Handy–Bessis bounds for the potential x⁴ − 0.1x³ on x > 0

A particle is held in x > 0 by a hard wall, where ψ = 0. It has H = ½p² + V, with V = x⁴ − 0.1x³ and ħ = m = 1. Bound the lowest level, E₀.

Bounds, including derived ones, are rounded outwards (lower ones down, upper ones up). Widths come from the printed numbers.

The lowest state has no node, so μₜ = ∫xᵗψ dx are the moments of a positive measure. For a test function h, (H − E)h = R with
  R = −0.5h″ + (x⁴ − 0.1x³ − E)h.
At E = E₀, ∫Rψ dx = −σh(0), where σ = 0.5|ψ′| at x = 0. Taking h = xᵗ gives
  μₜ₊₄ − 0.1μₜ₊₃ − Eμₜ − 0.5t(t − 1)μₜ₋₂ + σδₜ₀ = 0
With μ₀ = 1, in terms of E, μ₁, μ₂, μ₃ and μ₄,
  σ = E + 0.1μ₃ − μ₄
  μ₅ = Eμ₁ + 0.1μ₄
  μ₆ = 1 + 0.1Eμ₁ + Eμ₂ + 0.01μ₄
  μ₇ = 0.1 + 3μ₁ + 0.01Eμ₁ + 0.1Eμ₂ + Eμ₃ + 0.001μ₄

Their Hankel matrix must be positive, also when weighted by x. For instance,
  μ₃μ₅ − μ₄² = Eμ₁μ₃ + 0.1μ₃μ₄ − μ₄² ≥ 0
  μ₄μ₆ − μ₅² = μ₄ − E²μ₁² − 0.1Eμ₁μ₄ + Eμ₂μ₄ ≥ 0
Where that fails, some h has R > 0 and is not negative at a wall, which the integral above forbids at E₀. At E = 1.8,
  h = x⁴ − x³ − 6x² + 8.8x + 0.03
  h″ = 12x² − 6x − 12
  R = x⁸ − 1.1x⁷ − 5.9x⁶ + 9.4x⁵ − 2.65x⁴ + 1.797x³ + 4.8x² − 12.84x + 5.946
R is positive for x > 0, with minimum 0.051 at x ≈ 0.792. As h > 0 too, the local energy E + R/h exceeds E, and E₀ > 1.8 (Barta).
At E = 2.5,
  h = x⁶ − 20x⁴ + 45x³ − 16.4x² − 18.6x + 0.005
  h″ = 30x⁴ − 240x² + 270x − 32.8
  R = x¹⁰ − 0.1x⁹ − 20x⁸ + 47x⁷ − 23.4x⁶ − 16.96x⁵ + 36.865x⁴ − 112.5005x³ + 161x² − 88.5x + 16.3875
R is positive for x > 0, with minimum 0.018 at x ≈ 0.486. Here h(0) = 0.005, and h changes sign at x ≈ 2.69×10⁻⁴ and 1.82. Kept only where h < 0, so that hR < 0, the test function is a trial state of energy below E, so E₀ < 2.5.
The table has the best bounds found as more moments are used, each with an exactly checked h. Diagonalization guides the search for E. The interval's width is relative to the first excitation energy, E₁ − E₀ ≈ 4.84.

moments up to | matrix size | E₀ | width | seconds
x⁴ | 3 | ≥ −0.1 | — | 0.03
x⁶ | 4 | ≥ −0.1 | — | 0.04
x⁸ | 5 | ≥ 1.93 | — | 0.05
x¹⁰ | 6 | [2.02, 2.47] | 0.093 | 0.06
x¹² | 7 | [2.291, 2.40] | 0.023 | 0.07
x¹⁴ | 8 | [2.306, 2.327] | 0.0043 | 0.08
x¹⁶ | 9 | [2.3186, 2.3225] | 8.1×10⁻⁴ | 0.1
x²⁰ | 11 | [2.319858, 2.31998] | 2.5×10⁻⁵ | 0.2
x²⁴ | 13 | [2.3199033, 2.3199071] | 7.9×10⁻⁷ | 0.2
x²⁸ | 15 | [2.31990494, 2.31990506] | 2.5×10⁻⁸ | 0.3

With moments up to x¹⁰: without the matrix weighted by x, only E₀ ≥ 0.5 is found. Any positive factor may multiply both the measure and the test function, which changes the recursion. With moments up to x¹⁰, and factors scaled to the diagonalized state's size:

factor | E₀ | width
exp(−0.8x) | [2.11, 2.45] | 0.070
exp(−2x) | [2.24, 2.76] | 0.11
exp(−5x) | [2.08, 2.74] | 0.14
exp(−0.4x²) | [2.25, 2.40] | 0.031
exp(−x²) | [2.295, 2.359] | 0.013
exp(−3x²) | [−24.7, 3.2] | 5.8

With the factor exp(−x²),
  R = −0.5h″ + 2xh′ + (x⁴ − 0.1x³ − 2x² + 1 − E)h
  μₜ₊₄ − 0.1μₜ₊₃ − 2μₜ₊₂ + [(2t + 1) − E]μₜ − 0.5t(t − 1)μₜ₋₂ + σδₜ₀ = 0
At E = 2.29,
  h = x⁶ − 4.2x⁵ + 3.5x⁴ + 0.8x³ − 0.2x² + 9.2x + 0.002
  h′ = 6x⁵ − 21x⁴ + 14x³ + 2.4x² − 0.4x + 9.2
  h″ = 30x⁴ − 84x³ + 42x² + 4.8x − 0.4
  R = x¹⁰ − 4.3x⁹ + 1.92x⁸ + 8.85x⁷ + 3.43x⁶ − 28.962x⁵ + 7.967x⁴ + 27.3678x³ − 21.546x² + 4.132x + 0.19742
R is positive for x > 0, with minimum 0.0055 at x ≈ 0.546. Also h > 0, so E₀ > 2.29.
At E = 2.45,
  h = x⁴ − 1.4x³ − 0.1x² − 3x + 0.01
  h′ = 4x³ − 4.2x² − 0.2x − 3
  h″ = 12x² − 8.4x − 0.2
  R = x⁸ − 1.5x⁷ − 1.96x⁶ − 0.19x⁵ + 7.06x⁴ − 0.371x³ − 6.275x² + 2.55x + 0.0855
R is positive for x > 0, with minimum 0.034 at x ≈ 0.684. Here h(0) = 0.01, and h changes sign at x ≈ 0.00333 and 2.12, so E₀ < 2.45.

moments up to | E₀ with this factor | width | seconds
x⁴ | ≥ −0.2 | — | 0.03
x⁶ | ≥ 0.9 | — | 0.1
x⁸ | [1.99, 2.41] | 0.087 | 0.05
x¹⁰ | [2.295, 2.359] | 0.013 | 0.06
x¹² | [2.3173, 2.326] | 0.0018 | 0.07
x¹⁴ | [2.3188, 2.32018] | 2.9×10⁻⁴ | 0.09
x¹⁶ | [2.319884, 2.32006] | 3.6×10⁻⁵ | 0.1
x²⁰ | [2.3199042, 2.3199073] | 6.4×10⁻⁷ | 0.2
x²⁴ | [2.31990496, 2.31990502] | 1.2×10⁻⁸ | 0.2

Let E* be the lowest level for V = x⁴ − 0.05x³. With test functions exp(−x²) h,
  R = −0.5h″ + 2xh′ + (x⁴ − 0.05x³ − 2x² + 1 − E)h
  μₜ₊₄ − 0.05μₜ₊₃ − 2μₜ₊₂ + [(2t + 1) − E]μₜ − 0.5t(t − 1)μₜ₋₂ + σδₜ₀ = 0
  σ = −1 + E + 2μ₂ + 0.05μ₃ − μ₄
  μ₅ = −3μ₁ + Eμ₁ + 2μ₃ + 0.05μ₄
  μ₆ = (400 − 60μ₁ + 20Eμ₁ − 2000μ₂ + 400Eμ₂ + 40μ₃ + 801μ₄)/400
At E = 2.32,
  h = x⁶ − 4x⁵ + 3x⁴ + x³ − 0.2x² + 9x + 0.01
  h′ = 6x⁵ − 20x⁴ + 12x³ + 3x² − 0.4x + 9
  h″ = 30x⁴ − 80x³ + 36x² + 6x − 0.4
  R = x¹⁰ − 4.05x⁹ + 1.2x⁸ + 8.85x⁷ + 4.43x⁶ − 27.71x⁵ + 5x⁴ + 26.6795x³ − 18.556x² + 3.12x + 0.1868
R is positive for x > 0, with minimum 0.024 at x ≈ 0.479. Also h > 0, so E* > 2.32.
At E = 2.47,
  h = x⁴ − 1.3x³ − 0.2x² − 3.2x + 0.006
  h′ = 4x³ − 3.9x² − 0.4x − 3.2
  h″ = 12x² − 7.8x − 0.4
  R = x⁸ − 1.35x⁷ − 2.135x⁶ − 0.59x⁵ + 7.096x⁴ + 0.5107x³ − 6.518x² + 2.204x + 0.19118
R is positive for x > 0, with minimum 0.011 at x ≈ 0.670. Here h(0) = 0.006, and h changes sign at x ≈ 0.00187 and 2.11, so E* < 2.47.
Moments up to x²⁴ put E* in [2.35710146, 2.35710152], and E* − E₀ in [0.03719644, 0.03719656].